Bottom of the lowest band, from local energies, in an orthorhombic lattice with space group Pmc2₁

A particle in the infinite continuum has H = −∇² + V, where

V = −2 C₁ − 2 C₂ + 1.5 C₃ + 2 C₄
C₁ = cos x
C₂ = cos y
C₃ = sin y sin z
C₄ = cos x sin y cos z

The coordinates are the phases bᵢ·r of the cell's reciprocal basis, so ∇² = ∂x² + 1.5∂y² + 2∂z², with energies in units of ħ²b₁²/2m. Reciprocal vectors G = (h, j, l) have integer entries, and |G|² = h² + 1.5j² + 2l². Bound the least energy E₀, which is measured from V's mean.

Bounds are rounded outwards (lower ones down, upper ones up). Percentages come from the printed numbers.

Term by term V ≥ −(2×1 + 2×1 + 1.5×1 + 2×1) = −7.5, and subdividing the cell proves V ≥ v = −5.21. To improve on E₀ ≥ −5.21, write H = (∇ + ∇S)†·(∇ + ∇S) + ε, with S real and periodic. Here ε = V + ∇²S − |∇S|² is the local energy of exp(−S). The first term is nonnegative and annihilates exp(−S), so min ε ≤ E₀ ≤ max ε (Barta).

Build S from C₁, C₂, C₃ and C₄. Each symmetrized wave C below has −∇²C = tC, so its coefficient in ∇Cᵢ·∇Cⱼ is that in CᵢCⱼ times (tᵢ + tⱼ − t)/2.

wave | t | size at most
C₁ | 1 | 1
C₂ | 1.5 | 1
C₃ | 3.5 | 1
C₄ | 4.5 | 1
C₅ = cos x cos y | 2.5 | 1
C₆ = sin y cos z | 3.5 | 1
C₇ = cos 2x | 4 | 1
C₈ = cos x sin y sin z | 4.5 | 1
C₉ = cos 2y | 6 | 1
C₁₀ = cos 2x sin y cos z | 7.5 | 1
C₁₁ = sin 2y sin z | 8 | 1
C₁₂ = cos 2z | 8 | 1
C₁₃ = cos x sin 2y cos z | 9 | 1
C₁₄ = cos x sin 2z | 9 | 1
C₁₅ = cos 2x cos 2y | 10 | 1
C₁₆ = cos 2x cos 2z | 12 | 1
C₁₇ = cos 2y cos 2z | 14 | 1
C₁₈ = cos x cos 2y sin 2z | 15 | 1
C₁₉ = cos 2x cos 2y cos 2z | 18 | 1

C₁² = 1/2 + (1/2) C₇, so |∇C₁|² = 1/2 − (1/2) C₇
C₁C₂ = C₅, so ∇C₁·∇C₂ = 0
C₁C₃ = C₈, so ∇C₁·∇C₃ = 0
C₁C₄ = (1/2) C₆ + (1/2) C₁₀, so ∇C₁·∇C₄ = (1/2) C₆ − (1/2) C₁₀
C₂² = 1/2 + (1/2) C₉, so |∇C₂|² = 3/4 − (3/4) C₉
C₂C₃ = (1/2) C₁₁, so ∇C₂·∇C₃ = −(3/4) C₁₁
C₂C₄ = (1/2) C₁₃, so ∇C₂·∇C₄ = −(3/4) C₁₃
C₃² = 1/4 − (1/4) C₉ − (1/4) C₁₂ + (1/4) C₁₇, so |∇C₃|² = 7/8 − (1/8) C₉ + (1/8) C₁₂ − (7/8) C₁₇
C₃C₄ = (1/4) C₁₄ − (1/4) C₁₈, so ∇C₃·∇C₄ = −(1/8) C₁₄ + (7/8) C₁₈
C₄² = 1/8 + (1/8) C₇ − (1/8) C₉ + (1/8) C₁₂ − (1/8) C₁₅ + (1/8) C₁₆ − (1/8) C₁₇ − (1/8) C₁₉, so |∇C₄|² = 9/16 + (5/16) C₇ − (3/16) C₉ + (1/16) C₁₂ + (1/16) C₁₅ − (3/16) C₁₆ + (5/16) C₁₇ + (9/16) C₁₉

For S = s₁C₁ + s₂C₂ + s₃C₃ + s₄C₄, ε has mean −0.5 s₁² − 0.75 s₂² − 0.875 s₃² − 0.5625 s₄², and its terms include C₁ times −2 − s₁, C₂ times −2 − 1.5 s₂, C₃ times 1.5 − 3.5 s₃ and C₄ times 2 − 4.5 s₄.

The coefficients −2, −4/3, 3/7 and 4/9 would make ∇²S cancel V. Tuned for a term-by-term estimate, S = −0.35 C₁ − 0.064 C₂ + 0.42 C₃ + 0.44 C₄ gives
ε = −0.327572 − 1.65 C₁ − 1.904 C₂ + 0.03 C₃ + 0.02 C₄ + 0.154 C₆ + 0.00075 C₇ + 0.061422 C₉ − 0.154 C₁₀ − 0.04032 C₁₁ − 0.03415 C₁₂ − 0.04224 C₁₃ + 0.0462 C₁₄ − 0.0121 C₁₅ + 0.0363 C₁₆ + 0.09385 C₁₇ − 0.3234 C₁₈ − 0.1089 C₁₉.
The waves add up to at most 4.712 in size, so E₀ ≥ −5.04.

Tuned for the true minimum, S = −0.78 C₁ − 0.59 C₂ + 0.28 C₃ + 0.35 C₄ gives
ε = −0.70278125 − 1.22 C₁ − 1.115 C₂ + 0.52 C₃ + 0.425 C₄ + 0.273 C₆ + 0.26591875 C₇ + 0.29384375 C₉ − 0.273 C₁₀ − 0.2478 C₁₁ − 0.01745625 C₁₂ − 0.30975 C₁₃ + 0.0245 C₁₄ − 0.00765625 C₁₅ + 0.02296875 C₁₆ + 0.03031875 C₁₇ − 0.1715 C₁₈ − 0.06890625 C₁₉.
Subdivision proves −2.65 ≤ ε ≤ 2.6 everywhere.

Since min ε is concave in S, it can be maximized numerically, and then proved by subdivision. The listed waves join S in order of their terms' sizes in the last ε above. The shortfall is measured from the upper end of −2.1728 ≤ E₀ ≤ −2.1727, which Ritz's method and a Schur complement give in 524 fully symmetric functions (the ground state is positive, so it has that symmetry).

waves in S | rounded coefficients of C₁, C₂, C₃, C₄ | E₀ ≥ | relative shortfall | time
C₁, C₂, C₃ and C₄ | −0.78, −0.59, 0.28, 0.35 | −2.65 | 22% | 65 ms
+ C₉, C₁₃ | −0.81, −0.75, 0.29, 0.37 | −2.59 | 19% | 0.2 s
+ C₆, C₇, C₁₀ | −1.2, −0.72, 0.30, 0.26 | −2.42 | 11% | 0.5 s
+ C₁₁, C₁₄, C₁₇, C₁₈, C₁₉ | −1.1, −0.80, 0.35, 0.30 | −2.30 | 5.9% | 2.3 s
+ C₅, C₈, C₁₂, C₁₅, C₁₆ | −1.1, −0.80, 0.34, 0.31 | −2.29 | 5.4% | 0.6 s
+ 19 more from the previous row's ε | −1.2, −0.84, 0.36, 0.35 | −2.231 | 2.7% | 1.4 s

Second-order perturbation theory gives −2²×(1/2)/1 − 2²×(1/2)/1.5 − 1.5²×(1/4)/3.5 − 2²×(1/8)/4.5 ≈ −3.605, which is provably too low, by about 66% of |E₀|.

Scale V by λ, and compare the first row's bound and relative shortfall with those of the Schur complement on the 9 functions of least t, which lowers λV among the rest to a floor proved afresh for each λ. Barta's bounds use the unrounded coefficients.

λ | E₀ at most | floor of λV | rounded coefficients in S | Barta | Schur
0.25 | −0.21028 | −1.31 | −0.33, −0.25, 0.095, 0.11 | −0.360 (71%) | −0.21050 (0.10%)
1 | −2.1727 | −5.21 | −0.78, −0.59, 0.28, 0.35 | −2.65 (22%) | −2.30 (5.9%)
4 | −13.4 | −20.9 | −1.6, −1.3, 0.71, 0.91 | −14.7 (9.7%) | −19.2 (43%)
16 | −67.1 | −83.3 | −3.2, −2.5, 1.6, 2.1 | −69.4 (3.4%) | −93.0 (39%)

Barta's bound is the higher only at λ = 4 and 16.